Spin-3/2 Ising model on the star lattice, with J₁, J₂ and D

The infinite star lattice has sites (0,−5), (−5,0), (5,0), (3,1), (1,3), (0,5), repeated with periods (4,4) and (−4,8), with metric R² = x² + xy + y². Each site has a doubled spin S = ±1 or ±3, and H = Σ J SᵢSⱼ + Σ D Sᵢ², counting each pair once, with couplings labelled by symmetry class.

class | R² | example | pairs per site
1 | 3 | (5,0) to (3,1) | 1
2 | 4 | (3,1) to (1,3) | 1/2

Bound the ground-state energy per site, E₀, for (J₁, J₂, D) = (4, −1, 1), (3, 1, 2), (3, 3, 1) and (4, −4, 1).

With spatial averages Q = ⟨S²⟩ and C = ⟨SᵢSⱼ⟩, the energy per site is E = J₁C₁ + (1/2)J₂C₂ + DQ. An inequality that holds in every state of a small cluster can be averaged over all the cluster's symmetry images. That makes it a linear constraint on these moments in any configuration, periodic or not. Below, a, b, c, … are the values on a cluster's sites, in order, and brackets give the classes of their pairs. Each step adds a constraint that the last optimum violates, and minimizes E again. The steps were picked from a wider search, with the final certificate known.

For (4, −1, 1), E = Q + 4C₁ − (1/2)C₂. Term by term, E ≥ −79/2 at the moments (Q, C₁, C₂) = (1, −9, 9).
On the pair a (5,0), b (3,1) [in class 1], ⟨(a+b)²⟩ = 2Q + 2C₁, so L₁ = Q + C₁ ≥ 0. It was −8 at the last optimum; now linear programming gives E ≥ −63/2 at (9, −9, 9).
On the equilateral triangle a (4,−1), b (5,0), c (3,1) [all pairs in class 1], ⟨(a+b+c)²⟩ = 3Q + 6C₁ ≥ 1, as the sum is odd, so L₂ = −1 + 3Q + 6C₁ ≥ 0. It was −28; now E ≥ −77/6 at (9, −13/3, 9).
On the sites of L₂, ab + ac + bc ≥ −9 in all 4³ states, so L₃ = 3 + C₁ ≥ 0. It was −4/3; now E ≥ −61/6 at (19/3, −3, 9).
On (3,1), (1,3) [in class 2], ⟨(a−b)²⟩ = 2Q − 2C₂, so L₄ = Q − C₂ ≥ 0. It was −8/3; now E ≥ −53/6 at (19/3, −3, 19/3).
The certificate is E + 53/6 = (1/6)L₂ + 3L₃ + (1/2)L₄, in which no term is negative. From above, a search of periodic cells suggests S = −3 where 4x − y ≡ 1, 11 mod 12; S = +3 for 4, 8; otherwise S = +1 (6-site cell). Per cell SᵢSⱼ sums to −18 over 6 and 19 over 3 pairs, which matches the optimum, so E₀ = −53/6.
Relative to the ordering energy (a uniformly random configuration’s energy minus this one’s), 5 + 53/6 = 83/6, the gap went 222%, 164%, 29%, 9.6%, 0, and dropping one constraint reopens it to 12% (L₂), 29% (L₃) or 9.6% (L₄). For general couplings the multipliers are (J₂ + 2D)/6 on L₂, J₁ − J₂ − 2D on L₃ and −J₂/2 on L₄. Varying D alone, the proof holds for 1/2 ≤ D ≤ 5/2. Below 1/2 the structure is beaten by S = −3 where x + y ≡ 0 mod 2; otherwise S = +3 (6-site cell), with moments (9, −3, 9).

For (3, 1, 2), E = 2Q + 3C₁ + (1/2)C₂. With L₁ to L₄, E ≥ −7/2 at (1, −1/3, −9).
On the sites of L₄, ⟨(a+b)²⟩ = 2Q + 2C₂, so L₅ = Q + C₂ ≥ 0. It was −8; now E ≥ 1/2 at (1, −1/3, −1).
The certificate is E − 1/2 = (1/2)L₂ + (1/2)L₅. Take S = −1 where 4x − y ≡ 11 mod 12; S = +1 for 1; S = −3 for 4, 5; otherwise S = +3 (6-site cell). Per cell SᵢSⱼ sums to −18 over 6 and −19 over 3 pairs, and the moments are (19/3, −3, −19/3), so E₀ = 1/2.
Relative to the ordering energy, 10 − 1/2 = 19/2, the gap went 42%, 0, and dropping one constraint reopens it to 53% (L₂) or 42% (L₅).

For (3, 3, 1), E = Q + 3C₁ + (3/2)C₂. With L₁ to L₅, E ≥ −27/2 at (9, −3, −9).
The certificate is E + 27/2 = 3L₃ + L₅ + (1/2)(9 + C₂). Take S = −3 where x − y ≡ 1, 2 mod 6; otherwise S = +3 (6-site cell). Per cell SᵢSⱼ sums to −18 over 6 and −27 over 3 pairs, which matches the optimum, so E₀ = −27/2.
Relative to the ordering energy, 5 + 27/2 = 37/2, dropping one constraint reopens the gap to 22% (L₃) or 14% (L₅). As Q = 9 + L₅ − (9 + C₂), and Q ≤ 9 always, any configuration within ε of E₀ has 9 − 2ε ≤ Q ≤ 9.

For (4, −4, 1), E = Q + 4C₁ − 2C₂. With L₁ to L₅, E ≥ −21 at (9, −3, 9).
The certificate is E + 21 = 4L₃ + L₄ + (9 − C₂). Take S = −3 where x + y ≡ 0 mod 2; otherwise S = +3 (6-site cell). Per cell SᵢSⱼ sums to −18 over 6 and 27 over 3 pairs, which matches the optimum, so E₀ = −21.
Relative to the ordering energy, 5 + 21 = 26, dropping one constraint reopens the gap to 21% (L₃) or 10% (L₄). For general couplings the multipliers are J₁ on L₃, D on L₄ and (−J₂ − 2D)/2 on (9 − C₂). Varying J₂ alone, the proof holds for J₂ ≤ −2. Above −2 the structure is beaten by S = −3 where 4x − y ≡ 1, 11 mod 12; S = +3 for 4, 8; otherwise S = +1 (6-site cell), with moments (19/3, −3, 19/3).

The searches whose results were kept took 0.2 s.